Local energies of the spin-½ Ising two-leg ladder with a field along x and a field along z

Each cell n ∈ ℤ has spins aₙ and bₙ of length ½ (ħ = 1), and

H = Σₙ [aᶻₙaᶻₙ₊₁ + bᶻₙbᶻₙ₊₁ − 0.25 aᶻₙbᶻₙ − aˣₙ − bˣₙ − 0.75 (aᶻₙ + bᶻₙ)].

Bound the ground-state energy per cell, e, by Barta's inequality with Jastrow functions.

Bounds are rounded outwards (lower ones down, upper ones and ⟨H⟩ up), but a fraction's decimal after ≈ is rounded to the nearest. Gaps come from the printed bounds.

No off-diagonal element in the z basis is positive. The ground state is then nonnegative, so for any ψ > 0, e is an average of the local energy Hψ/ψ per cell over configurations, and at least its minimum. A pattern lists the sites in the order a₁, b₁, a₂, … and repeats.

For ψ = 1 the local energy is −1.3125 on ↑↑, −0.4375 on ↑↓, 0.1875 on ↓↓, −1.375 on ↑↑↑↓, −1.5625 on ↑↑↓↓, −1.4375 on ↑↓↓↑ and −71/48 on ↑↑↑↑↓↓, and a search of all patterns finds nothing lower than −1.5625.

For ψ = Πₙ u^(2 bᶻₙaᶻₙ₊₁), lowering aᶻₙ multiplies ψ by u^(−2bᶻₙ₋₁); lowering bᶻₙ, by u^(−2aᶻₙ₊₁) (with the values before the move).

pattern | local energy | at u = 15/16
↑↑ | −0.3125 − u⁻¹ | −1.3792
↑↓ | 0.5625 − u | −0.3750
↓↓ | 1.1875 − u⁻¹ | 0.1208
↑↑↑↓ | −0.375 − 0.5(u⁻¹ + u) | −1.3771
↑↑↓↓ | −0.5625 − u | −1.5000
↑↓↓↑ | −0.4375 − u⁻¹ | −1.5042
↑↑↑↓↓↑ | −19/48 − u⁻¹ | −1.4625

Each piece of the local energy depends on at most three consecutive spins, so a configuration is a path through overlapping words, and the lowest is a cycle. The table shows a few, including the lowest from a search of them all, the pattern ↑↓↓↑, so e ≥ −361/240 ≈ −1.5042.

For ψ = Πₙ u^(aᶻₙ + bᶻₙ) v^(2 aᶻₙbᶻₙ) w^(2 (aᶻₙaᶻₙ₊₁ + bᶻₙbᶻₙ₊₁)), lowering aᶻₙ multiplies ψ by u⁻¹ v^(−2bᶻₙ) w^(−2aᶻₙ₋₁ − 2aᶻₙ₊₁); lowering bᶻₙ, by u⁻¹ v^(−2aᶻₙ) w^(−2bᶻₙ₋₁ − 2bᶻₙ₊₁).

pattern | local energy | at u = 11/7, v = 15/14, w = 13/16
↑↑ | −0.3125 − u⁻¹v⁻¹w⁻² | −1.2122
↑↓ | 0.5625 − 0.5(u⁻¹vw⁻² + uvw⁻²) | −1.2291
↓↓ | 1.1875 − uv⁻¹w⁻² | −1.0342
↑↑↑↓ | −0.375 − 0.25(u⁻¹v⁻¹w⁻² + u⁻¹v⁻¹w² + u⁻¹vw⁻² + uvw²) | −1.2340
↑↑↓↓ | −0.5625 − 0.5(u⁻¹v⁻¹w² + uv⁻¹w²) | −1.2427

With words of five spins, the search finds no cycle below the pattern ↑↑↓↓, so e ≥ −1.2427.

A matrix-product state of bond dimension 32 gives e ≤ −1.1902. Each row below optimizes one factor for every product of z components of its type. Distances count places in the order above. The factors printed above were simplified, so a row of the same type can do better. A gap is the distance to −1.1902 as a fraction of |e| ≈ 1.1902.

products | factors | e ≥ | gap | some lowest patterns | ⟨H⟩ in ψ | time
one site | 2 | −1.5625 | 31% | ↑↑↓↓ | −0.99999 | 0.01 s
pairs, distance ≤ 1 | 4 | −1.502 | 26% | ↑↑↓↓, ↑↓↓↑ | −1.001 | 0.02 s
pairs, distance ≤ 2 | 6 | −1.228 | 3.2% | ↑↑, ↑↓, ↓↑ | −1.1887 | 0.01 s
pairs, distance ≤ 3 | 8 | −1.228 | 3.2% | ↑↑, ↑↓, ↓↑ | −1.1887 | 0.01 s
pairs, distance ≤ 4 | 10 | −1.202 | 0.99% | ↑↓↓↑, ↑↑↑↑↑↑↓↓, ↑↑↑↑↑↓↓↑ | −1.19009 | 0.05 s
pairs, distance ≤ 5 | 12 | −1.201 | 0.91% | ↑↑↓↓, ↑↓↓↑, ↑↑↑↑↑↑↓↓ | −1.19011 | 0.09 s
pairs, distance ≤ 6 | 14 | −1.201 | 0.91% | ↑↑↓↓, ↑↓↓↑, ↑↑↑↑↑↑↓↓ | not computed | 0.3 s
degree ≤ 4, distance ≤ 2 | 8 | −1.227 | 3.1% | ↑↑, ↑↓, ↓↑ | −1.1889 | 0.02 s
degree ≤ 4, distance ≤ 3 | 16 | −1.227 | 3.1% | ↑↑, ↑↓, ↓↑ | −1.1884 | 0.02 s

So local energies and that state give −1.201 ≤ e ≤ −1.1902. The lower bound comes from the optimized factors of the row “pairs, distance ≤ 6”, by a separate certificate that is not printed. For comparison, locally translation-invariant density matrices on seven spins give e ≥ −1.19421 (0.3 s), a gap of 0.00401, which is 2.7 times narrower than the 0.0108 of local energies. Altogether, with those density matrices, −1.19421 ≤ e ≤ −1.1902.